Proving the ground-state spin of the 2-vinylallyl cation as a site energy varies

The neutral parent is C₅H₇, with the SMILES [CH2]C(=C)C=C. Its five carbons, numbered in that order, have one π orbital each, and the four bonds are 1–2–3, 4–5 and 2–4. The Hamiltonian is H = −t Σ hᵢⱼ + U Σ nᵢ↑nᵢ↓, where hᵢⱼ = Σσ (c†ᵢσ cⱼσ + h.c.) hops along a bond. Here t = 1 and U = 4, so energies are in units of t.

Let H(λ) be this Hamiltonian with the energy of atoms 1 and 3 lowered by λ. E(S) is the finite model's lowest energy with four electrons and total spin S. Which spin is lowest at each point of 0 ≤ λ ≤ 6?

Lower bounds are rounded down, intervals where the spin is proved are rounded inwards, and those that contain a crossing outwards. Percentages come from the printed intervals.

Values on a grid prove nothing in between, but each E is a minimum of functions linear in λ, and so is concave. It therefore lies above the chord through any two lower bounds, between their points, and below the straight line ⟨H(λ)⟩ of any one trial state, whose slope is that state's occupation of the shifted sites, with a minus sign. The lower bounds below come from verified Cholesky factorizations (the numbers of multiplets are 50 for S = 0 and 45 for S = 1; 0.2 s in all), and the lines from the lowest state at each point, rounded upwards.

λ | E(0) ≥ | line above E(0) | E(1) ≥ | line above E(1) | other spins ≥
0 | −3.2088 | −3.2087 − 1.4032λ | −3.0301 | −3.03 − 1.7455λ | −1.8478
0.5 | −3.9512 | −3.168 − 1.5662λ | −3.9293 | −3.0054 − 1.8476λ | −2.7447
0.58 | −4.0775 | −3.1543 − 1.5915λ | −4.0777 | −2.9977 − 1.8619λ | −2.8917
1 | −4.7724 | −3.058 − 1.7142λ | −4.8744 | −2.9446 − 1.9296λ | −3.6752
2 | −6.6691 | −2.4521 − 2.1084λ | −6.8732 | −2.7419 − 2.0655λ | −5.5929
3.08 | −9.0305 | −2.038 − 2.2702λ | −9.1870 | −2.3321 − 2.2255λ | −7.7055
4 | −11.1936 | −1.454 − 2.4348λ | −11.3101 | −1.7342 − 2.3939λ | −9.5208
4.5 | −12.4340 | −1.0654 − 2.5263λ | −12.5312 | −1.3256 − 2.4901λ | −10.5108
4.8 | −13.3603 | 2.1904 − 3.2397λ | −13.2867 | −1.0682 − 2.5454λ | −11.1057
6 | −17.4787 | 3.9896 − 3.578λ | −16.4566 | −0.1061 − 2.725λ | −13.4895

The lines above E(0) from λ = 4.8 and 6 meet at λ ≈ 5.31836, at a height of −15.0395. The nearest rival chord, under E(1), is at −14.6560 there and clears both ends too, so S = 0 on that whole interval. Between λ = 4.8 and 4.5, the chord under E(1) minus the line 2.1904 − 3.2397λ above E(0) goes from 0.07346 to −0.14295, which gives S = 0 from 4.8 down to 4.699. Between λ = 1 and 0.58, the chord under E(0) minus the line −2.9446 − 1.9296λ above E(1) goes from 0.1018 to −0.013732, which gives S = 1 from 1 down to 0.630. The points were chosen one at a time, each near the middle of a long stretch that was still open. Using every interval's chords and the lines from its two ends, they decide this much:

point added | proved | share of the range left open
0 and 6 | S = 0 on (0, 0.21) and (5.24, 6) | 84%
2 | S = 0 on (0, 0.34) and (5.14, 6); S = 1 on (1.4, 2.31) | 65%
4 | S = 0 on (0, 0.34) and (4.99, 6); S = 1 on (1.4, 3.03) and (3.12, 4.15) | 33%
1 | S = 0 on (0, 0.4) and (4.99, 6); S = 1 on (0.73, 3.03) and (3.12, 4.15) | 21%
4.5 | S = 0 on (0, 0.4) and (4.94, 6); S = 1 on (0.73, 3.03) and (3.12, 4.61) | 13%
4.8 | S = 0 on (0, 0.4) and (4.7, 6); S = 1 on (0.73, 3.03) and (3.12, 4.66) | 7.7%
0.5 | S = 0 on (0, 0.56) and (4.7, 6); S = 1 on (0.61, 3.03) and (3.12, 4.66) | 3.0%
3.08 | S = 0 on (0, 0.567) and (4.699, 6); S = 1 on (0.608, 4.663) | 1.3%
0.58 | S = 0 on (0, 0.578) and (4.699, 6); S = 1 on (0.58, 4.663) | 0.63%

The singlet and the triplet cross somewhere in 0.578 ≤ λ ≤ 0.580. At λ = 0.58 their lines' slopes are −1.5915 and −1.8619, so raising λ favours the triplet. The triplet and the singlet cross somewhere in 4.663 ≤ λ ≤ 4.699. At λ = 4.8 their lines' slopes are −2.5454 and −3.2397, so raising λ favours the singlet.